The magnetization curve of the spin-(½, 5/2, ½) Heisenberg diamond chain with bonds between its nodes

Each cell n ∈ ℤ has spins aₙ, bₙ and cₙ of lengths ½, 5/2 and ½ (ħ = 1), and

H = H₀ − h Sᶻ_total, with H₀ = Σₙ [aₙ·bₙ + aₙ·cₙ + bₙ·aₙ₊₁ + cₙ·aₙ₊₁ + bₙ·cₙ + 1.5 aₙ·aₙ₊₁].

Bound M, the ground state's Sᶻ per cell, for h ≥ 0.

Bounds on energies, M and h are rounded outwards (lower ones down, upper ones up). Widths come from the printed bounds.

Let e(h) be the ground-state energy per cell. At h = 3.75, the translates of

K = a₁·b₁ + a₁·c₁ + b₁·a₂ + c₁·a₂ + b₁·c₁ + 1.5 a₁·a₂ − 2 aᶻ₁ − 1.75 aᶻ₂ − 3.75 bᶻ₁ − 3.75 cᶻ₁

add up to H. The cluster also holds b₂, which this operator leaves free but the sectors count. The lowest sectors of K begin at −11.364 for total Sᶻ = −½ (42 states), −11.364 for ½ (42), −11.364 for 3/2 (36), −11.364 for 5/2 (28), −11.364 for 7/2 (20) and −11.364 for 9/2 (12). So e(3.75) ≥ −11.364.

Below, L ≤ e comes in the same way from clusters of up to seven spins, with the best added operator that cancels between translates. These are separate certificates, which are not printed, and L(3.75) = −11.2984 improves on the bound from K. A matrix-product state with ⟨H₀⟩ ≤ ε and magnetization m (both rounded safely) gives e ≤ U = ε − hm, rounded up. Reversing all spins shows that M ≥ 0 for h > 0. A ground state at h is a trial state at h′, so (h′ − h)M ≤ U(h) − L(h′), and the best h′ on each side gives the last column. A cluster certificate proves M = 3.5 for h > 9.001.

h | ε | m | U | L | proved M
0 | −3.9373 | 1.5 | −3.9373 | −3.9413 | within ±1.51
0.75 | −3.9373 | 1.5 | −5.0623 | −5.0655 | 1.494 to 1.508
1.5 | −3.9373 | 1.5 | −6.1873 | −6.193 | 1.49 to 1.81
2.25 | −1.9169 | 2.5 | −7.5419 | −7.544 | 1.79 to 2.51
3 | −1.9169 | 2.5 | −9.4169 | −9.4202 | 2.497 to 2.509
3.75 | −1.9169 | 2.5 | −11.2919 | −11.2984 | 2.49 to 2.65
4.5 | −0.9856 | 2.7147 | −13.2017 | −13.275 | 2.53 to 2.93
5.25 | −0.1864 | 2.8806 | −15.3095 | −15.397 | 2.71 to 3.02
6 | 0.3044 | 2.9683 | −17.5054 | −17.583 | 2.82 to 3.09
6.75 | 0.6502 | 3.0226 | −19.7523 | −19.829 | 2.90 to 3.17
7.5 | 1.1857 | 3.0976 | −22.0463 | −22.131 | 2.97 to 3.22
8.25 | 2.0001 | 3.2007 | −24.4056 | −24.50001 | 3.05 to 3.30
9 | 4.62501 | 3.5 | −26.87499 | −26.87501 | 3.16 to 3.5
9.75 | 4.625 | 3.5 | −29.5 | −29.5 | 3.5

The trial energy −3.9373 − 1.5h exceeds L(0) by at most 0.004 and L(1.5) by at most 0.0057, so 1.5 − 0.004/h ≤ M ≤ 1.5 + 0.0057/(1.5 − h) in between. For 0.375 ≤ h ≤ 1.125, this keeps M within 1.489 to 1.516, where 3/2 is 3/7 of saturation. The trial state at h = 0 has, averaged over n, ⟨aᶻₙ⟩ = −0.356, ⟨bᶻₙ⟩ = 2.166, ⟨cᶻₙ⟩ = −0.309, ⟨aₙ·bₙ⟩ = −1.425, ⟨aₙ·cₙ⟩ = 0.203, ⟨bₙ·aₙ₊₁⟩ = −1.425, ⟨cₙ·aₙ₊₁⟩ = 0.203, ⟨bₙ·cₙ⟩ = −1.750 and ⟨aₙ·aₙ₊₁⟩ = 0.170.

The trial energy −1.9169 − 2.5h exceeds L(2.25) by at most 0.0021 and L(3.75) by at most 0.0065, so 2.5 − 0.0021/(h − 2.25) ≤ M ≤ 2.5 + 0.0065/(3.75 − h) in between. For 2.625 ≤ h ≤ 3.375, this keeps M within 2.494 to 2.518, where 5/2 is 5/7 of saturation. The trial state at h = 2.25 has, averaged over n, ⟨aᶻₙ⟩ = −0.407, ⟨bᶻₙ⟩ = 2.423, ⟨cᶻₙ⟩ = 0.485, ⟨aₙ·bₙ⟩ = −1.445, ⟨aₙ·cₙ⟩ = −0.289, ⟨bₙ·aₙ₊₁⟩ = −1.445, ⟨cₙ·aₙ₊₁⟩ = −0.289, ⟨bₙ·cₙ⟩ = 1.250 and ⟨aₙ·aₙ₊₁⟩ = 0.200.

At h = 3, the rows 2.25 and 3.75 give (−7.544 + 9.4169)/0.75 ≤ M ≤ (−9.4169 + 11.2984)/0.75. That interval depends on the cluster (a run of sites in the order a₁, b₁, c₁, a₂, …) as follows. The row a₁…b₂ beats the −11.364 of K on the same cluster, because K has only simple weights and no other added operator.

best of up to three clusters of each length, by the sum of both L | L(2.25) | L(3.75) | M(3) | width, as a part of saturation | time
a₁…a₂ | −7.726 | −11.364 | 2.25 to 2.60 | 10% | 0.1 s
a₁…b₂ | −7.668 | −11.337 | 2.33 to 2.57 | 6.9% | 0.6 s
a₁…c₂ | −7.577 | −11.327 | 2.453 to 2.547 | 2.7% | 1 s
first table (up to 7 spins) | −7.544 | −11.2984 | 2.497 to 2.509 | 0.34% | 3 s

The rounded table can't prove an exactly flat plateau, but it limits how wide one can be. A state of magnetization M has ⟨H₀⟩ ≥ L + hM for every row of the first table. To be a ground state it must lie at or below every trial energy, which is possible only between the fields listed here for chosen values of M.

M | ⟨H₀⟩ ≥ | lowest h | highest h
1/2 | −3.9413 | 0 | (−3.9373 + 3.9413)/(1.5 − 0.5) ≤ 0.01
3/2 | −3.9405 | 0 | (−1.9169 + 3.9405)/(2.5 − 1.5) ≤ 2.03
5/2 | −1.919 | (−1.919 + 3.9373)/(2.5 − 1.5) ≥ 2.01 | (−0.9856 + 1.919)/(2.7147 − 2.5) ≤ 4.35